Pairing of 9 active electrons in levels of a periodic 4×6 tight-binding lattice: quasi-spin bounds

Above one frozen level, the model keeps six levels at ε = 0, 1, 2, 3, 4, 5 (in model units), with room for 2, 2, 6, 2, 6, 2 time-reversed pairs. Of the 9 electrons, one in level 1 stays unpaired (seniority 1), and its fixed energy 0 is left out. With p_j pairs in level j, and S₊ = Σ S_j₊ creating a pair in any state,
H = 2 p₂ + 4 p₃ + 6 p₄ + 8 p₅ + 10 p₆ − G S₊S₋, G = 0.15.
Bound the lowest energy E in this sector.

Bounds are rounded outwards (lower ones down, upper ones up), and the terms that go into them to the safe side. Gaps come from the printed numbers, unless stated otherwise.

Blocking leaves Ω = 1, 2, 6, 2, 6, 2 places for 4 pairs. The levels are quasi-spins 1/2, 1, 3, 1, 3, 1, with S_j₊S_j₋ = p_j(Ω_j − p_j + 1). The Fermi sea p = (1, 2, 1, 0, 0, 0) gives E ≤ 8 − 0.15·(1·1 + 2·1 + 1·6) = 6.65. The total quasi-spin is ≤ 19/2, so its Casimir gives S₊S₋ ≤ 4·16 = 64 and E ≥ 8 − 0.15·64 = −1.6. The state φ that attains 64 fills each level to 4/19, and has energy (4/19)·108 − 9.6 ≤ 13.137.

Schur complement. The state φ draws 4 of 19 places without replacement, so its energy variance is (4·15/18)·[760/19 − (108/19)²] ≤ 25.6326. Orthogonal to φ the quasi-spin is ≤ 17/2, so S₊S₋ ≤ 3·15 and H ≥ 8 − 0.15·45 = 1.25. With φ's energy rounded down, the lower root of (13.1368 − E)(1.25 − E) = 25.6326 gives E ≥ −0.615.

Cauchy–Schwarz. With weights w = 0.152, 0.214, 0.372, 0.075, 0.15, 0.037 of sum 1, S₊S₋ ≤ Σ S_j₊S_j₋/w_j, so H ≥ Σ f_j(p_j) with convex f_j:
f₁ = −(0.15/0.152) p(2 − p), increments −0.987
f₂ = 2 p − (0.15/0.214) p(3 − p), increments 0.598, 2.000
f₃ = 4 p − (0.15/0.372) p(7 − p), increments 1.581, 2.387, 3.194, 4.000, 4.806, 5.613
f₄ = 6 p − (0.15/0.075) p(3 − p), increments 2.000, 6.000
f₅ = 8 p − (0.15/0.15) p(7 − p), increments 2.000, 4.000, 6.000, 8.000, 10.000, 12.000
f₆ = 10 p − (0.15/0.037) p(3 − p), increments 1.892, 10.000
The 4 smallest increments end at 1.892 (next: 2.000) and give p = (1, 1, 1, 0, 0, 1), so E ≥ −0.9869 + 0.5981 + 1.5806 + 0 + 0 + 1.8918 ≥ 3.083.

Two-level pieces. Write H as a sum of five pieces, each with one step of the spectrum and a share of G, so that E is at least the sum of their minima. With q pairs above level k, a piece is tridiagonal in q, for two quasi-spins that Perron–Frobenius makes maximal.
k | piece | quasi-spins | q | lowest ≥
1 | 2 q − 0.0015 S₊S₋ | 1/2, 9 | 3 to 4 | 5.9264
2 | 2 q − 0.0735 S₊S₋ | 3/2, 8 | 1 to 4 | 0.1174
3 | 2 q − 0.0495 S₊S₋ | 9/2, 5 | 0 to 4 | −1.5260
4 | 2 q − 0.024 S₊S₋ | 11/2, 4 | 0 to 4 | −0.8437
5 | 2 q − 0.0015 S₊S₋ | 17/2, 1 | 0 to 2 | −0.0842
Piece 1 has diagonal (5.9265, 7.91) and off-diagonal −0.0015·(√60). Shifted by −5.9264, its pivots are 0.000100, 0.63 > 0.
Piece 2 has diagonal (0.6035, 1.501, 2.6925, 4.178) and off-diagonal −0.0735·(√90, √168, √156). Shifted by −0.1174, its pivots are 0.486, 0.383, 0.208, 0.0060 > 0.
Piece 5 has diagonal (−0.084, 1.9295, 3.949) and off-diagonal −0.0015·(√112, √90). Shifted by 0.0842, its pivots are 0.000200, 0.754, 4.0 > 0.
Summing all five, E ≥ 3.589.

Barta. No off-diagonal element of H is positive, so E is at least the least local energy Hψ/ψ of any ψ > 0. With the amplitude Π x_j^p_j on each placement of the 4 pairs, Hψ/ψ = Σ 2ε_j p_j − G[4 + (Σ p_j/x_j)(Σ (Ω_j − p_j) x_j)]. For x = 1, 0.734, 0.234, 0.139, 0.102, 0.0795, the five lowest of the 87 fillings p and the highest are
(1, 0, 3, 0, 0, 0): 12 − 0.15·(4 + 13.8206·3.219) ≥ 4.726
(1, 2, 1, 0, 0, 0): 8 − 0.15·(4 + 7.9983·2.219) ≥ 4.737
(0, 0, 0, 2, 2, 0): 28 − 0.15·(4 + 33.9964·4.439) ≥ 4.763
(0, 0, 0, 2, 1, 1): 30 − 0.15·(4 + 36.7711·4.4615) ≥ 4.791
(0, 0, 0, 0, 2, 2): 36 − 0.15·(4 + 44.7651·4.558) ≥ 4.794
(0, 2, 0, 0, 0, 2): 24 − 0.15·(4 + 27.8821·3.294) ≥ 9.623
So E ≥ 4.726.

The projected BCS state (S₁₊ + 0.51 S₂₊ + 0.16 S₃₊ + 0.074 S₄₊ + 0.048 S₅₊ + 0.035 S₆₊)⁴|blocked⟩/4! has a squared norm of about 0.0217, the t⁴ coefficient of (1 + t) (1 + 0.2601 t)² (1 + 0.0256 t)⁶ (1 + 0.005476 t)² (1 + 0.002304 t)⁶ (1 + 0.001225 t)². It has ⟨p⟩ ≈ 0.939, 1.58, 1.24, 0.0968, 0.124, 0.0221 and, from unrounded values, Σ 2ε_j⟨p_j⟩ ≤ 9.91137 and ⟨S₊S₋⟩ ≥ 30.29349, so E ≤ 9.91137 − 0.15·30.29349 ≤ 5.3674. Barta's least and greatest local energies Hψ/ψ for a converged ψ > 0 (87 components, 20 ms) give 5.3454 ≤ E ≤ 5.3455, with ⟨p⟩ ≈ 0.940, 1.59, 1.22, 0.0975, 0.125, 0.0230. That upper bound is a gain of 1.3045 on the sea, of which this projected state misses 1.7%.

The column G = 0.15 gives the gap from each lower bound above to 5.3455, as a share of that gain. The other two use their own gains, and retuned, unrounded bounds.
method | G = 0.0375 | G = 0.15 | G = 0.6 | time
Casimir | 3676% | 532% | 61% | <1 ms
Schur | 5369% | 457% | 23% | <1 ms
Cauchy–Schwarz | 1070% | 173% | 35% | 0.1 s
two-level pieces | 746% | 135% | 8.4% | 0.1 s
Barta | 217% | 47% | 1.9% | 40 ms